Two proposed lower bounds for three attracting masses, 2, 5 and 7

In the 3D continuum (ħ = 1), three particles with masses 2, 5 and 7 have
H = p₁²/4 + p₂²/10 + p₃²/14 − 5/r₁₂ − 1/r₁₃ − 1/r₂₃.
E is the bottom of the spectrum at zero total momentum.
Test these claims.
(a) The local energy of exp(−50r₁₂/7 − 14r₁₃/9 − 35r₂₃/12) is −10127/504 − (50/9)·cos θ₁ − (25/6)·cos θ₂ − (35/54)·cos θ₃, with θᵢ the angle at i. A triangle's cosines sum to at most 3/2, at 60°, so E ≥ −10127/504 − (50/9 + 25/6 + 35/54)/2.
(b) With reduced masses 10/7, 14/9 and 35/12, no pair can lie below its own ground state, so E ≥ −125/7 − 7/9 − 35/24.

Final and intermediate bounds are rounded outwards (lower ones down, upper ones up) unless marked otherwise, with their coefficients rounded in the safe direction. The gap comes from the printed bounds.

1. A trial state. Any state's mean energy bounds E from above. Put r₁₂ = x + y, r₁₃ = x + z, r₂₃ = y + z, with volume r₁₂r₁₃r₂₃ dx dy dz. For the weight exp(−αx − βy − γz), let Π = αβγ. In units of 1/Π³, the overlap (the integral of 1) is 2(α + β + γ)(αβ + αγ + βγ) − 4Π, and the integral of 1/r₁₂ is 2α²β² + (α + β + γ)Π. By parts, ψ = e^(−F) has ⟨p²⟩ = ⟨∇²F⟩/2. Take ψ = exp(−2r₁₂ − r₁₃/2 − r₂₃).
ψ² has (α, β, γ) = (5, 6, 3), Π = 90 and overlap 2·14·63 − 4·90 = 1404. 1/r₁₂ gives 2·30² + 1260 = 3060, 1/r₁₃ gives 2·15² + 1260 = 1710 and 1/r₂₃ gives 2·18² + 1260 = 1908.
Then p₁² gives 2·3060 + (1/2)·1710 = 6975, p₂² gives 2·3060 + 1908 = 8028 and p₃² gives (1/2)·1710 + 1908 = 2763. The kinetic energy is (1/4)·6975 + 0.1·8028 + (1/14)·2763 = 384147/140 and the net attraction is 5·3060 + 1710 + 1908 = 18918.
Multiplying the exponents by λ gives ⟨H⟩ ≤ 1.9544λ² − 13.474λ. At λ ≈ 3.447, E ≤ −13.474²/(4·1.9544) ≤ −23.22.

2. A bound that holds. Each of these momenta is conjugate to its pair's separation, and is squared using p₁ + p₂ + p₃ = 0:
k₁₂ = 0.7p₁ − 0.3p₂, k₁₂² = 0.7p₁² + 0.3p₂² − 0.21p₃²
k₁₃ = p₁/3 − 2p₃/3, k₁₃² = p₁²/3 − 2p₂²/9 + 2p₃²/3
k₂₃ = p₂/4 − 3p₃/4, k₂₃² = −3p₁²/16 + p₂²/4 + 3p₃²/4
The kinetic energy is at least 0.332k₁₂² + 0.105k₁₃² + 0.0948k₂₃², term by term:
p₁²: 0.7·0.332 + (1/3)·0.105 − (3/16)·0.0948 ≤ 1/4
p₂²: 0.3·0.332 − (2/9)·0.105 + (1/4)·0.0948 ≤ 0.1
p₃²: −0.21·0.332 + (2/3)·0.105 + (3/4)·0.0948 ≤ 1/14
As ak² − g/r ≥ −g²/(4a), E ≥ −(25/0.332 + 1/0.105 + 1/0.0948)/4 ≥ −23.85.

3. The claims.
(a) comes to −25.27 (rounded up). That's true, as E ≥ −23.85, but the argument fails. With unequal weights the equilateral triangle isn't the worst: the cosine terms reach 50/9 + 25/6 − 35/54 ≈ 9.074, not 5.185.
(b) comes to −20.10 (rounded down), and is false: the trial state lies at least 3.12 below it. At zero total momentum the pairs' kinetic energies add up to the total only with the weights (mᵢ + mⱼ)/14, which are 1/2, 9/14 and 6/7.

Result: −23.85 ≤ E ≤ −23.22. The gap is 2.7% of the trial state's total binding, 23.22.